Contact forces on a line: energy bounds for ABC with masses 6 : 3 : 1

Particles on a continuous line, at zero total momentum, have H = Σpᵢ²/2mᵢ − Σgᵢⱼ δ(xᵢ − xⱼ), with ħ = 1, masses m_A = 6, m_B = 3 and m_C = 1, and couplings g_AC = 3, g_BC = 4 and g_AB = 1, 2 or 5. Bound the bottom E of the spectrum of ABC, and test its stability.

Bounds given as decimals are rounded outwards (lower ones down, upper ones up), and decimal values of ε down. Percentages come from the printed numbers.

Pairs. If the kinetic energy is shared out as Σaᵢⱼpᵢⱼ², with pᵢⱼ conjugate to xᵢ − xⱼ, each attractive pair contributes at least −g²/4a. With μ the reduced mass, the naive a = 1/(4μ) drops the pairs' overall motion, and Hall and Post's a = (mᵢ + mⱼ)/(2μΣm) does not. Their optimized version also mixes spectators' momenta into each pᵢⱼ (particles are numbered alphabetically). Percentages are gaps to the best upper bound, relative to its size.
For g_AB = 1, the attractive pairs AB, AC and BC get a = (1/8, 7/24, 1/3) and E ≥ −2 − 54/7 − 12 = −152/7 (50%), or a = (9/40, 49/120, 4/15) and E ≥ −10/9 − 270/49 − 15 ≥ −21.63 (50%). With p₁₂ = (p₁ − p₂)/2, p₁₃ = (p₁ − p₃)/2 + (1/10)p₂ and p₂₃ = (p₂ − p₃)/2 + (1/10)p₁, the shares can be a = (0.1093, 0.3743, 0.5045), rounded down, and E ≥ −16.23 (12%).
For g_AB = 2, the attractive pairs AB, AC and BC get a = (1/8, 7/24, 1/3) and E ≥ −8 − 54/7 − 12 = −194/7 (47%), or a = (9/40, 49/120, 4/15) and E ≥ −40/9 − 270/49 − 15 ≥ −24.96 (32%). With p₁₂ = (p₁ − p₂)/2 + (1/36)p₃, p₁₃ = (p₁ − p₃)/2 + (6/29)p₂ and p₂₃ = (p₂ − p₃)/2 + (11/60)p₁, the shares can be a = (0.1761, 0.3334, 0.4509), rounded down, and E ≥ −21.30 (13%).
For g_AB = 5, the attractive pairs AB, AC and BC get a = (1/8, 7/24, 1/3) and E ≥ −50 − 54/7 − 12 = −488/7 (64%), or a = (9/40, 49/120, 4/15) and E ≥ −250/9 − 270/49 − 15 ≥ −48.29 (14%). With p₁₂ = (p₁ − p₂)/2 + (1/12)p₃, p₁₃ = (p₁ − p₃)/2 + (17/44)p₂ and p₂₃ = (p₂ − p₃)/2 + (8/23)p₁, the shares can be a = (0.2379, 0.2780, 0.3672), rounded down, and E ≥ −45.26 (6.8%).

Orderings. Cut space into the orderings of the particles, and split each contact's g into shares y and y′ for the two orderings that meet there. In one ordering, give the particles numbers u that step up by y from left to right. Completing the squares |∂ᵢΨ + 2mᵢuᵢΨ|², with Σmu shifted to 0, absorbs those shares and leaves the energy ε = −2[Σmu² − (Σmu)²/Σm], so E ≥ min ε. One choice is y = g/2. Another is Barta's, 2mᵢuᵢ = −∂ᵢ ln ψ for ψ = exp(−Σκᵢⱼ|xᵢ − xⱼ|) with κ = μg, and then ε is ψ's local energy. Mirror images are counted together.
For g_AB = 1, κ = 2 (AB), 18/7 (AC) and 3 (BC).
ordering | ε for y = g/2 | 2mu from ψ | its ε
ABC | −54/5 | −32/7, −1, 39/7 | −122/7
ACB | −246/5 | −32/7, −3/7, 5 | −6
BAC | −6 | −5, −4/7, 39/7 | −138/7
Halving is limited by ACB, where u = (0, 3/2, 7/2) and E ≥ −2[39 − 12²/10] = −246/5 (241%). Barta's choice is limited by BAC, and gives E ≥ −138/7 (37%).
For g_AB = 2, κ = 4 (AB), 18/7 (AC) and 3 (BC).
ordering | ε for y = g/2 | 2mu from ψ | its ε
ABC | −84/5 | −46/7, 1, 39/7 | −135/7
ACB | −246/5 | −46/7, −3/7, 7 | −83/7
BAC | −201/20 | −7, 10/7, 39/7 | −167/7
Halving is limited by ACB, where u = (0, 3/2, 7/2) and E ≥ −2[39 − 12²/10] = −246/5 (160%). Barta's choice is limited by BAC, and gives E ≥ −167/7 (26%).
For g_AB = 5, κ = 10 (AB), 18/7 (AC) and 3 (BC).
ordering | ε for y = g/2 | 2mu from ψ | its ε
ABC | −246/5 | −88/7, 7, 39/7 | −258/7
ACB | −246/5 | −88/7, −3/7, 13 | −290/7
BAC | −174/5 | −13, 52/7, 39/7 | −338/7
Halving is limited by ABC, where u = (0, 5/2, 9/2) and E ≥ −2[39 − 12²/10] = −246/5 (16%). Barta's choice is limited by BAC, and gives E ≥ −338/7 (14%).

Best shares. Maximizing min ε, with y + y′ ≥ g at each contact, is a convex problem, whose solution is rounded here. The last column compares its multipliers with the orderings' probabilities in the best one-term trial state, each rounded so that they add up to 1. For g_AB = 1:
ordering | y | ε | probability
ABC | 0.3, 2.64 | −14.88 | 0.370 / 0.350
ACB | 0.56, 1.36 | −14.76 | 0.244 / 0.313
BAC | 0.7, 2.44 | −14.83 | 0.386 / 0.337
So E ≥ −14.88, and with six decimals in y, E ≥ −14.83 (2.7%, 0.06 s).
For g_AB = 2:
ordering | y | ε | probability
ABC | 0.82, 2.47 | −19.08 | 0.370 / 0.369
ACB | 0.65, 1.53 | −19.03 | 0.229 / 0.268
BAC | 1.18, 2.35 | −19.12 | 0.401 / 0.363
So E ≥ −19.12, and with six decimals in y, E ≥ −19.08 (0.90%, 0.02 s).
For g_AB = 5:
ordering | y | ε | probability
ABC | 2.393, 1.699 | −42.45 | 0.390 / 0.412
ACB | 0.956, 2.301 | −42.47 | 0.177 / 0.177
BAC | 2.607, 2.044 | −42.46 | 0.433 / 0.411
So E ≥ −42.47, and with six decimals in y, E ≥ −42.453 (0.14%, 0.01 s).

Upper bounds. The state exp(−Σ c × gap between neighbours) is continuous if each rate c depends only on the two groups that the gap separates, and an ordering then has weight Π1/c, as does its mirror image.
For g_AB = 1, ψ has c = 32/7 (A|BC), 5 (B|AC) and 39/7 (C|AB), and the weighted mean of its ε gives E ≤ −13.91. Rates (5.5, 5.7, 5.1) give −14.28, and a sum of six such terms gives −14.44 (1.1 s).
For g_AB = 2, ψ has c = 46/7 (A|BC), 7 (B|AC) and 39/7 (C|AB), and the weighted mean of its ε gives E ≤ −18.69. Rates (7.2, 7.3, 5.3) give −18.82, and a sum of six such terms gives −18.91 (0.8 s).
For g_AB = 5, ψ has c = 88/7 (A|BC), 13 (B|AC) and 39/7 (C|AB), and the weighted mean of its ε gives E ≤ −42.28. Rates (13, 13, 5.6) give −42.332, and a sum of six such terms gives −42.392 (0.7 s).

Result. The same method bounds the fragments, whose energies are the break-up thresholds. For g_AB = 1, −14.83 ≤ E ≤ −14.44. The thresholds obey E(BC) ≥ −6, E(AC) ≥ −27/7 and E(AB) ≥ −1, so ABC is stable by at least 8.4. For g_AB = 2, −19.08 ≤ E ≤ −18.91. The thresholds obey E(BC) ≥ −6, E(AB) ≥ −4 and E(AC) ≥ −27/7, so ABC is stable by at least 12. For g_AB = 5, −42.453 ≤ E ≤ −42.392. The thresholds obey E(AB) ≥ −25, E(BC) ≥ −6 and E(AC) ≥ −27/7, so ABC is stable by at least 17.